Ground state of 23 particles with the Yukawa repulsion exp(−2r)/r on a cone

23 identical classical particles lie on the cone z = 4ρ, ρ ≤ 1 (ρ is the distance from the z axis). Each of the 253 pairs adds v = exp(−2r)/r, with r the straight-line distance. Enclose the lowest energy E₀ over all configurations.

Bounds are rounded outwards (lower ones down, upper ones up). Gaps come from the printed bounds.

The tangent in r² at r = 3.07 gives v ≥ 0.0032078 − 0.00026588r² (rounded outwards). All points lie in a ball of squared radius 289/64, so Σ_pairs r² ≤ 152881/64, and E₀ ≥ 0.1. A regular 23-gon at ρ = 1 has the distances 0.272, 0.54, 0.797, 1.039, 1.262, 1.462, 1.634, 1.776, 1.885, 1.958, 1.995. Unrounded, they give v = 2.13, 0.630, 0.255, 0.120, 0.0635, 0.0368, 0.0233, 0.0162, 0.0122, 0.0102, 0.00927, so E₀ ≤ 76.1.

The best of 600 numerical descents (point group Cs), with its particles grouped by place on the meridian, and with distances and energies from the unrounded positions:
particles | ρ | z | azimuths φ (°) | nearest r | Σv within
1 | 0 | 0 | – | 0.629 | 0
1 | 0.153 | 0.61 | 300 | 0.629 | 0
1 | 0.274 | 1.097 | 120 | 0.648 | 0
2 | 0.401 | 1.602 | 6 234 | 0.733 | 0.315
1 | 0.526 | 2.103 | 120 | 0.855 | 0
3 | 0.59 to 0.61 | 2.37 to 2.44 | 33 207 300 | 0.82 to 0.87 | 0.471
5 | 0.76 to 0.8 | 3.04 to 3.2 | 54 120 186 262 338 | 0.82 to 0.92 | 1.016
9 | 1 | 4 | 0 40 80 120 160 200 240 280 320 | 0.678 | 4.138
Pairs between rows add 8.994. The total, verified and rounded up, gives E₀ ≤ 14.934.

Let K(x, x′) = Σ_m K_m(s, s′) cos m(φ − φ′), s being the place on the meridian. If each K_m is a positive semidefinite form in a few functions of s, then Σ_ij K, with i = j included, is a sum of squares. Subtracting it and sharing the one-body terms among the pairs gives E₀ ≥ 253 min [v − 2K(x, x′) + W(x) + W(x′)] with W = −K(x, x)/22. With functions adapted to the trial configuration above, a semidefinite program picks K at sampled positions, and the minimum is then bounded rigorously on small cells that cover all positions. Its dual, the relaxed optimum, is a pair distribution that no configuration need have. The table gives its (uncertified) particle count and mean z in zones cut midway between the rows above. Gaps are relative to 23a|v′(a)| = 20.5, with a = 0.679 the median nearest distance.
functions for m = 0, 1, … | relaxed optimum | lower bound | gap | seconds
6 3 1 | 2.25 at 0.05, 0.03 at 0.74, 1.66 at 1.13, 1.17 at 1.7, 0.8 at 2.04, 3.45 at 2.62, 1.69 at 2.98, 11.95 at 3.99 | 8.26 | 33% | 5.6
8 5 3 1 | 1.43 at 0.02, 0.84 at 0.78, 0.92 at 1.15, 1.39 at 1.61, 1.89 at 2.12, 0.45 at 2.37, 5.05 at 2.94, 11.03 at 4 | 11.81 | 15% | 6.1
11 8 6 4 2 1 | 1.12 at ≈0, 1.31 at 0.73, 0.32 at 1.18, 2.24 at 1.57, 0.45 at 2.06, 3.11 at 2.36, 4.99 at 3.1, 9.46 at 4 | 14.337 | 2.9% | 6.7
13 12 10 8 6 4 3 2 1 | 1.01 at ≈0, 1 at 0.61, 0.94 at 1.08, 1.94 at 1.58, 0.92 at 1.99, 3.34 at 2.42, 5.29 at 3.17, 8.56 at 4 | 14.771 | 0.80% | 22
13 12 12 11 10 8 6 5 3 2 1 1 | 1.01 at ≈0, 0.98 at 0.61, 1.05 at 1.1, 1.94 at 1.61, 0.84 at 2.02, 3.3 at 2.41, 5.3 at 3.16, 8.58 at 4 | 14.789 | 0.71% | 30

A harmonic costs nothing on a thin ring where its own sum vanishes. On the trial's largest row, the unrounded angles give Σ_ij cos m(φ − φ′) = 9×10⁻⁵, 0.001, 0.002, 0.01, 0.01, 0.01, 0.02, 0.01, 80.82, 0.01, 0.04 for m = 1 to 11. Of the best kernel's gap of 0.145 (with shares from unrounded values), 21% is the trial's Σ_ij K, led by m = 0 (14%). Passing from sampled positions to whole cells loses 63%, and the rest is pairs above the minimum.

The number n of particles with z < 3.625 is 14 in the trial and 14.42 in the best kernel's relaxed optimum. Once n is fixed, pairs with two, one or no particles there can have separate minima. For n = 14 a new kernel gives 91 × 0.052963 + 126 × 0.061094 + 36 × 0.065192 ≥ 14.864. One more kernel is made for n = 0 to 13 together and one for n = 15 to 23 together (82 s in all), and each n takes the best bound from any kernel, the earlier ones included:
n | E, at least
0 to 11 | 15.985
12 | 15.560
13 | 15.152
14 | 14.864
15 | 14.873
16 | 15.038
17 to 23 | 15.204
Bounds above 14.934 rule out all but n = 14 and 15 for a ground state. In all, 14.864 ≤ E₀ ≤ 14.934, a gap of 0.34% against the tangent's 72%.